Relaxation rate of a kinetically constrained spin chain

In equilibrium the sites of an infinite chain independently hold 0 or 1, with probabilities 1/2 and 1/2. Site i is redrawn at rate 1 in the surroundings 0·00, 0·11, 1·01, 1·11 (the dot is site i), and is frozen otherwise. Bound the generator's gap Δ.

All bounds are rounded outwards (lower ones down, upper ones up). The percentage width comes from the printed bounds.

Minus the generator is H = Σhᵢ, where hᵢ = g(1 − average over site i), and the rate g depends on the context, which is written with a dot for that site. A site with 11 on its right is always mobile, so that string can spread to free any site, and only constants are invariant.

On 2 free sites (in parentheses) between fixed ones, the nonzero blocks of H are
0(00,01,10)00 (and 1 more with this spectrum): [[2,−1,−1], [−1,1,0], [−1,0,1]]/2, eigenvalues 0, 1/2, 3/2
0(00,01,10,11)11: [[1,−1,0,0], [−1,2,0,−1], [0,0,1,−1], [0,−1,−1,2]]/2, characteristic polynomial x(x − 1)(2x² − 4x + 1), eigenvalues 0, (2 − √2)/2, 1, (2 + √2)/2
0(01,11)10 (and 4 more with this spectrum): [[1,−1], [−1,1]]/2, eigenvalues 0, 1
1(00,01,10,11)11: [[2,−1,−1,0], [−1,2,0,−1], [−1,0,2,−1], [0,−1,−1,2]]/2, eigenvalues 0, 1 (×2), 2

On 3 free sites, the slowest blocks of H are
0(000,001,010,100,101)00: [[3,−1,−1,−1,0], [−1,1,0,0,0], [−1,0,1,0,0], [−1,0,0,2,−1], [0,0,0,−1,1]]/2, characteristic polynomial x(2x − 1)(8x³ − 28x² + 26x − 5), eigenvalues 0, 0.259, 1/2, 1.16, 2.09
0(000,010,011,100,110,111)01: [[2,−1,0,−1,0,0], [−1,2,−1,0,0,0], [0,−1,2,0,0,−1], [−1,0,0,1,0,0], [0,0,0,0,1,−1], [0,0,−1,0,−1,2]]/2, characteristic polynomial x(2x − 1)(x − 1)(2x − 3)(4x² − 8x + 1), eigenvalues 0, (2 − √3)/2, 1/2, 1, 3/2, …
1(000,001,010,100,101)00 (and 1 more with this spectrum): [[2,−1,−1,0,0], [−1,2,0,0,−1], [−1,0,1,0,0], [0,0,0,1,−1], [0,−1,0,−1,2]]/2, characteristic polynomial x(4x² − 6x + 1)(4x² − 10x + 5), eigenvalues 0, (3 − √5)/4, (5 − √5)/4, (3 + √5)/4, (5 + √5)/4

Upper bounds. A test function Σₓe^(ikx)uₓ gives Δ ≤ f/S, its Dirichlet form over its variance, per site. Below, [w] is 1 where the string w occurs and 0 elsewhere. For u = [010101] at k = π, f sums probability × rate × |change|² over one direction of each move that contributes: 01010(1→0)00 1/256 × 1/2 × 1; 01010(1→0)11 1/256 × 1/2 × 1; 0101(1→0)11 1/128 × 1/2 × 1. S is the Fourier sum of the covariances at all distances. The best few distinct bounds from each length of string, with k the best multiple of π/2 or π/3 for each u:
u | mean | covariance at distance 0, 1, … | k | S | f | Δ ≤
[0] | 1/2 | 1/4 | 0 | 1/4 | 1/8 | 1/2
[00] | 1/4 | 3/16, 1/16 | 0 | 5/16 | 3/16 | 3/5
[010] | 1/8 | 7/64, −1/64, 1/64 | π | 11/64 | 1/16 | 4/11
[110] | 1/8 | 7/64, −1/64, −1/64 | π/3 | 7/64 | 3/64 | 3/7
[0101] | 1/16 | 15/256, −1/256, 3/256, −1/256 | π | 25/256 | 1/32 | 8/25
[01010] | 1/32 | 31/1024, −1/1024, 7/1024, −1/1024, … | π | 51/1024 | 1/64 | 16/51
[010101] | 1/64 | 63/4096, −1/4096, 15/4096, −1/4096, … | π | 105/4096 | 1/128 | 32/105
Optimizing u on 2, 3, 7, 9 sites (2, 4, 64, 256 parameters, 0.3 s) gives Δ ≤ 1/2, 0.251, 0.137, 0.125 at k = 0, 0, 5π/12, 7π/16.

Lower bounds. Let εₘ be the least nonzero level of m consecutive terms with the worst fixed boundary. Terms more than 2 apart commute, so their products are ≥ 0, and ‖h‖ ≤ 1. Squaring the block and adding its translates, as Knabe did, then gives Δ ≥ (mεₘ − 2²)/(m − 2), which no length below makes positive. More flexibly, a semidefinite program makes Σᵢⱼhᵢhⱼ/(m − |i − j|) − γΣhᵢ/m + Y⊗1 − 1⊗Y ≥ 0 on the block, where Y acts on the excited states of m − 1 terms, within each class of strings that they connect. Over all translates Y cancels and only distant products are missing, so H² ≥ γH and Δ ≥ γ.
m | largest matrix | εₘ ≥ | that boundary | unknowns in Y | γ | seconds
3 | 8 | 0.1339 | 0…01 | 23 | fails (≈ −0.61) | 0.02
4 | 16 | 0.0549 | 1…00 | 120 | fails (≈ −0.35) | 0.04
5 | 32 | 0.0841 | 1…00 | 540 | fails (≈ −0.019) | 0.1
6 | 64 | 0.0656 | 1…00 | 2284 | 0.0540 | 3
7 | 128 | 0.0826 | 1…00 | – | not run | 0.05
8 | 256 | 0.0774 | 1…00 | – | not run | 0.1

What mattered at m = 6. Each version of that inequality is limited by a worst block state (uncertified), whose products at distance 0, 1, … add up to about the best γ, in units of its energy. With Y = 0 it has 2, 3, 24, 31, 16, 24% of its energy on successive terms, whereas Y forces equal shares.
version | % of its energy in the leading contexts | products by distance | γ
Y = 0 | 0·00: 66, 1·01: 32, 1·11: 2, the rest: <1 | 1.000, −0.309, −1.003, 0.014, 0.030, 0.003 | none
no products beyond distance 2 | 0·00: 62, 1·01: 19, 1·11: 12, 0·11: 7 | 1.000, −0.254, −1.013 | none
full | 0·00: 43, 1·11: 24, 1·01: 20, 0·11: 13 | 1.0000, −0.1637, −0.9034, 0.0635, 0.0529, 0.0048 | 0.0540

So 0.0540 ≤ Δ ≤ 0.125, a width of 57% of the upper bound.